Bose–Hubbard model on the sodalite net at fixed chemical potential: moment bootstrap

Each site of the infinite sodalite net (the corners and edges of space-filling truncated octahedra) holds any number of bosons, n = b†b. A site has 4 neighbours.
H = −Σ_⟨ij⟩ (b_i†b_j + h.c.) + 10 Σ n_i(n_i − 1) − 3 Σ n_i.
Bound e, the lowest energy per site over all particle numbers.

Bounds and proved ranges are rounded outwards (lower ends down, upper ends up). Gaps come from the rounded bounds.

For a first lower bound, dropping (b_i − b_j)†(b_i − b_j) ≥ 0 from every bond leaves 10n(n − 1) − 7n on each site. For n = 0, 1, 2, … this convex function starts 0, −7, 6, 39, so e ≥ −7.

Trial states give the upper bounds −3.378 from a mean-field product with ⟨n⟩ = 0.83 and |⟨b⟩| = 0.59; −3.457 from a product of clusters of 4 sites.

The bootstrap works with the moments of a large periodic lattice's ground state, which stays a ground state when averaged over the space group, complex conjugation and the global phase. Let 1 be a neighbour of site 0, and average over the choices. Then
e = −3⟨n⟩ + 10⟨b†²b²⟩ − 4⟨b₀†b₁⟩.
Minimizing this under constraints that the ground state obeys gives a lower bound. For any operators O, the matrix ⟨O†O′⟩ is positive (positivity), and ⟨[H, O]⟩ = 0 (stationarity). As no O can lower the energy, the matrix G(O, O′) = ½⟨O†[H, O′] + O′†[H, O]⟩ is positive too (stability). For example,
G(b, b) = 3⟨n⟩ − 20⟨b†²b²⟩ + 4⟨b₀†b₁⟩
G(b†, b†) = −3 + 37⟨n⟩ + 20⟨b†²b²⟩ − 4⟨b₀†b₁⟩
G(n, n) = 4⟨b₀†b₁⟩
G(b², b²) = −14⟨b†²b²⟩ − 40⟨b†³b³⟩ + 8⟨b₀†²b₀b₁⟩
G(b†b², b†b²) = −17⟨b†²b²⟩ − 57⟨b†³b³⟩ − 20⟨b†⁴b⁴⟩ + 8⟨b₀†²b₀b₁⟩ + 4⟨b₀†³b₀²b₁⟩
G(b†², b†²) = 28 + 296⟨n⟩ + 254⟨b†²b²⟩ + 40⟨b†³b³⟩ − 16⟨b₀†b₁⟩ − 8⟨b₀†²b₀b₁⟩
G(b, b†b²) = −17⟨b†²b²⟩ − 20⟨b†³b³⟩ + 4⟨b₀†²b₀b₁⟩

The first rung is positivity for the operators 1, b₀², b₀³, and b, b† and n on site 0 and its 4 neighbours. Later rungs add stationarity and stability, which grow with the moments in use, and these groups of operators with their adjoints (not counting any that the first rung has):
hops (8 operators): b_i†b_j, n_j on bonds at site 0
far (20 operators): b within two steps
two-step (32 operators): b_i†b_k for two-step paths that contain site 0
cubics (42 operators): b_i, n_i b_i, n_i b_j, b_i†b_j² on the hops' bonds
pairs (17 operators): b_i², b_i b_j there
quartics (25 operators): b_i†²b_i², b_i†²b_i b_j, n_i n_j there
integers: ⟨O†(n₀ − m)(n₀ − m − 1)O′⟩ is positive, for m = 0…3 and O of degree 2 or less
Each dual certificate is checked in interval arithmetic. Its residual is controlled by a priori bounds ⟨b†ᵏbᵏ⟩ ≤ 1.4, 0.48, 0.19, 0.092, … for k = 1, 2, …, which follow from G(bᵏ, bᵏ) ≥ 0.

Each row keeps the earlier constraints. Where there was a choice, the first column shows the gap that each candidate would leave, and the best was taken. Gaps to −3.457 are relative to the size of the best trial state's hopping energy, which is 1.44.
gap if added | added | moments | largest matrix | e ≥ | gap | seconds (other candidates excluded)
– | first rung | 9 | 6 | −7.001 | 246% | 0.03
– | stationarity and stability | 15 | 6 | −7.001 | 246% | 0.03
hops 84%, far 246%, two-step 157%, cubics 36%, pairs 246%, quartics 246%, integers 246%* | cubics | 57 | 26 | −3.977 | 36% | 0.08
hops 35%, far 32%, two-step 35%, pairs 32%, quartics 34%, integers 30% | integers | 87 | 26 | −3.887 | 30% | 0.1
hops 29%, far 25%, two-step 29%, pairs 29%, quartics 28% | far | 135 | 36 | −3.814 | 25% | 0.2
hops 25%, two-step 24%, pairs 24%, quartics 23% | quartics | 164 | 36 | −3.792 | 23% | 0.2
hops 22%, two-step 22%, pairs 23% | hops | 466 | 39 | −3.767 | 22% | 0.9
two-step 19%, pairs 21% | two-step | 519 | 71 | −3.729 | 19% | 2
– | pairs | 519 | 71 | −3.727 | 19% | 2
The last rung has 55 stationarity equations. Its gap is 43% without stability, 24%* without quartics, 22% without hops, 21% without two-step, 21% without cubics, 20% without far, 20% without integers and still 19% without stationarity or without pairs. An asterisk means that the solver stalled short of the optimum, and the entry is the best that was certified with those constraints or some of them.

Some optimal moments of the first and last rungs follow. They are uncertified, and quantities at an optimum use their unrounded values. Extremizing a moment on the last rung, with the energy held below the best trial state's, proves a range for it. A dash marks a first-rung moment that isn't in e.
moment | first rung | last rung | proved range
⟨n⟩ | 1.00 | 0.88 | 0.73 to 1.01
⟨b†²b²⟩ | 0.000 | 0.064 | 0.027 to 0.083
⟨b₀†b₁⟩ | 1.00 | 0.43 | 0.21 to 0.46
⟨n₀n₁⟩ | – | 0.75 | 0.47 to 1.00
⟨b†³b³⟩ | – | 0.0014 | 0.000003 to 0.0025
At the last optimum, G(b, b†b²)² ≤ G(b, b) G(b†b², b†b²) reads 0.445² ≤ 3.08 × 0.203. The bounds leave open whether the density is exactly 1. Maximizing e under the same constraints, with no trial state, gives e ≤ −3.106. In all, −3.727 ≤ e ≤ −3.457. Fitted to the last rung's moments, the operator A ≈ b₀ + 5.11n₀b₀ − 0.56 Σ_j b_j + 0.053n₀ Σ_j b_j − 0.4 Σ_j n_j b_j has ⟨A†A⟩ = 0.011 before rounding, against 0.88 for its first term alone, so its square is a nearly tight constraint.

With stationarity, stability, cubics, integers and far added, at other chemical potentials:
coefficient of Σ n | e ≥ | trial state's e | ⟨n⟩
2 | −0.51 | −0.35 | 0.21 to 0.52
−8 | −8.68 | −8.37 | 0.94 to 1.09
−13 | −14.12 | −13.45 | 0.99 to 1.38